A strict-correlation bound on the ground state of three electrons hopping on 5 sites of a triangular lattice

A finite lattice model has three spin-polarized electrons, at most one per site. Along two unit vectors at 60°, the sites are A (0,0), B (2,0), C (0,1), D (1,1), E (2,1):

  A   B
   C D E

The Coulomb pair energy 36/r is rounded to w = 36, 21, 18, 14 at squared distances r² = 1, 3, 4, 7. A neutralizing background, −(3/5)Σ_j w_ij, gives the rounded site energies v = A −53, B −67, C −67, D −77, E −62. With n_i counting the particles on site i, the Hamiltonian is Ĥ = T + Σ v_i n_i + W, where W is the total repulsion and T hops with amplitude −t = −10 along the bonds AC, BD, BE, CD, DE. E₀ is its lowest eigenvalue.

Bounds are rounded outwards (lower ones down, upper ones up). Gaps come from the printed numbers.

The pair energies are
   B  C  D  E
A 18 36 21 14
B    21 36 36
C       36 18
D          36

Upper bounds. Without hopping, the best configuration (list of occupied sites) is ABD, with repulsion 18 + 21 + 36 = 75 and site energy −197, so E₀ ≤ −122. A trial vector from diagonalizing 10 states gives E₀ ≤ −143.826, with ⟨n⟩ = A 0.80, B 0.53, C 0.45, D 0.78, E 0.45 (rounding makes them total 3.01). Gaps are relative to the 21.826 that hopping gains.

Lower bounds. For any potential u, Ĥ = (T + Σ (v_i + u_i) n_i) + (W − Σ u_i n_i). The first part describes free fermions, and is at least the sum of its lowest filled levels, which are rounded down here. The second is classical, and is at least its minimum over the 10 configurations.
1. Take u = 0. The filled levels sum to −92.537 − 72.975 − 59.816 = −225.328. The classical minimum is 68, at ABE (tied with ACE). So E₀ ≥ −157.328 (gap 62%).
2. Take u = −v, which leaves bare hopping. The filled levels sum to −22.144 − 10.000 + 5.391 = −26.753. The classical minimum is 75 − 197 = −122, at ABD. So E₀ ≥ −148.753 (gap 23%).
3. Take the mean field of the trial occupations, Σ_{j≠i} w_ij ⟨n_j⟩, rounded and shifted: u = (0, 20, 28, 20, 18). The filled levels sum to −72.410 − 57.962 − 44.650 = −175.022. The classical minimum is 75 − 66 = 9, at BCE. So E₀ ≥ −166.022 (gap 102%).
4. Maximize over u, which is Kohn–Sham theory with the strictly correlated functional, and round: u = (0, 7, 18, 21, 3). The filled levels sum to −79.583 − 62.455 − 49.705 = −191.743. The classical minimum is 75 − 28 = 47, at ABD (tied with ACE, ADE, BCD and BCE). So E₀ ≥ −144.743 (gap 4.2%).

Before u is rounded, mixtures of the free ground states and of the classical minima share one density, A 0.63, B 0.91, C 0.46, D 0.54, E 0.46 (uncertified). The determinant of the filled levels is itself a trial state, with energy at most −140.7. The gap of 0.917 has two sources: the trial vector lies 0.301 above step 4's sum of levels and 0.616 above its classical minimum. Eight of the vector's likeliest configurations are
configuration | repulsion W | Σu | W − Σu above its minimum | probability
ABD | 18 + 21 + 36 = 75 | 28 | 0 | 0.3018
ADE | 21 + 14 + 36 = 71 | 24 | 0 | 0.2498
BCD | 21 + 36 + 36 = 93 | 46 | 0 | 0.1151
ACE | 36 + 14 + 18 = 68 | 21 | 0 | 0.1116
ABC | 18 + 36 + 21 = 75 | 25 | 3 | 0.1089
CDE | 36 + 18 + 36 = 90 | 42 | 1 | 0.0825
ACD | 36 + 21 + 36 = 93 | 39 | 7 | 0.0278
BCE | 21 + 36 + 18 = 75 | 28 | 0 | 0.0016

Changing the hopping, with u optimized anew and each gap relative to that hopping's gain:
t | E₀ ≥, with u = 0 | E₀ ≥, best u | E₀ ≤ | gap
1 | −143.4 | −123.87 | −122.96 | 95%
2 | −144.1 | −126.15 | −124.74 | 51%
8 | −153.3 | −140.04 | −138.76 | 7.6%
10 | −157.4 | −144.743 | −143.826 | 4.2%
20 | −180.9 | −170.63 | −169.87 | 1.6%
80 | −339.1 | −330.37 | −329.71 | 0.32%